Ten spin-polarized electrons in a three-dimensional parabolic dot

N = 10 spin-polarized electrons have H = Σ½(pᵢ² + rᵢ²) + ΣV(rᵢⱼ) on ℝ³, in oscillator units, with V = 0.25/r for each of 45 pair distances r. This is Hooke's atom with ω = 16 in atomic units. E is the ground-state energy.

Bounds are rounded outwards (lower ones down, upper ones up), and the constants in the Onsager bound in the safe direction. Gaps come from the printed numbers.

Filling shells gives 1 × 1.5 + 3 × 2.5 + 6 × 3.5 = 30 for V = 0, of which 28.5 is internal. Keeping fractions x of the internal kinetic energy and y of the trap leaves 28.5√(xy).

Tangent: convexity in r² gives 1/r ≥ 3/(2 × 2.6) − r²/(2 × 2.6³). Over 45 pairs that uses 10 × 0.25/2.6³ = 0.14224 of the trap, so E ≥ 1.5 + 28.5√0.85776 + 16.875/2.6, at least 34.38.

Pairs: give them 0.02 of the kinetic energy and 0.16 of the trap, as 0.04p²/10 + 0.16r²/20 + 0.25/r each. Its levels are certified to be at least 0.1612 in odd states. So E ≥ 1.5 + 28.5√(0.98 × 0.84) + 45 × 0.1612 ≥ 34.61. Giving them everything, as Hall and Post do, yields 29.74.

Onsager: centre a countercharge 10 on the centre of mass, ρ = 0, filling a ball of radius 2.55. Its potential is at least 15(1 − ρ²/19.5075)/2.55, and its self-energy is 60/2.55. Spreading each electron in a ball of radius 2.55/∛10 costs at most 0.9∛10/2.55. As field energy is positive, ΣV + 0.15078 × ½Σρᵢ² ≥ 0.25 × (35.294 − 7.604) up to rounding, so E ≥ 1.5 + 28.5√0.84922 + 6.922, at least 34.68.

From above, take the closed-shell determinant at internal frequency Ω. By relative quanta q, with 1/r in units of √(Ω/2π):
q | pairs | ⟨1/r⟩ | product
1 | 30 | 4/3 | 40.000
3 | 15 | 1 | 15.000
The sum is 55.000, so the energy is 1.5 + 14.25(Ω + 1/Ω) + 5.485√Ω, and Ω = 0.91 gives E ≤ 35.36.

Relative to the shift 35.36 − 30, the gaps are 18% for the tangent, 14% for pairs and 13% for Onsager, so 34.68 ≤ E ≤ 35.36.

For other N:
N | free | tangent point | tangent bound | radius | Onsager | Ω | upper
5 | 12.5 | 2.4 | 13.55 | 2.4 | 13.53 | 0.94 | 13.78
9 | 26.5 | 2.6 | 30.03 | 2.55 | 30.23 | 0.92 | 30.83
11 | 34.5 | 2.65 | 39.74 | 2.6 | 40.16 | 0.91 | 40.95
20 | 75 | 2.95 | 91.60 | 2.85 | 93.87 | 0.87 | 95.66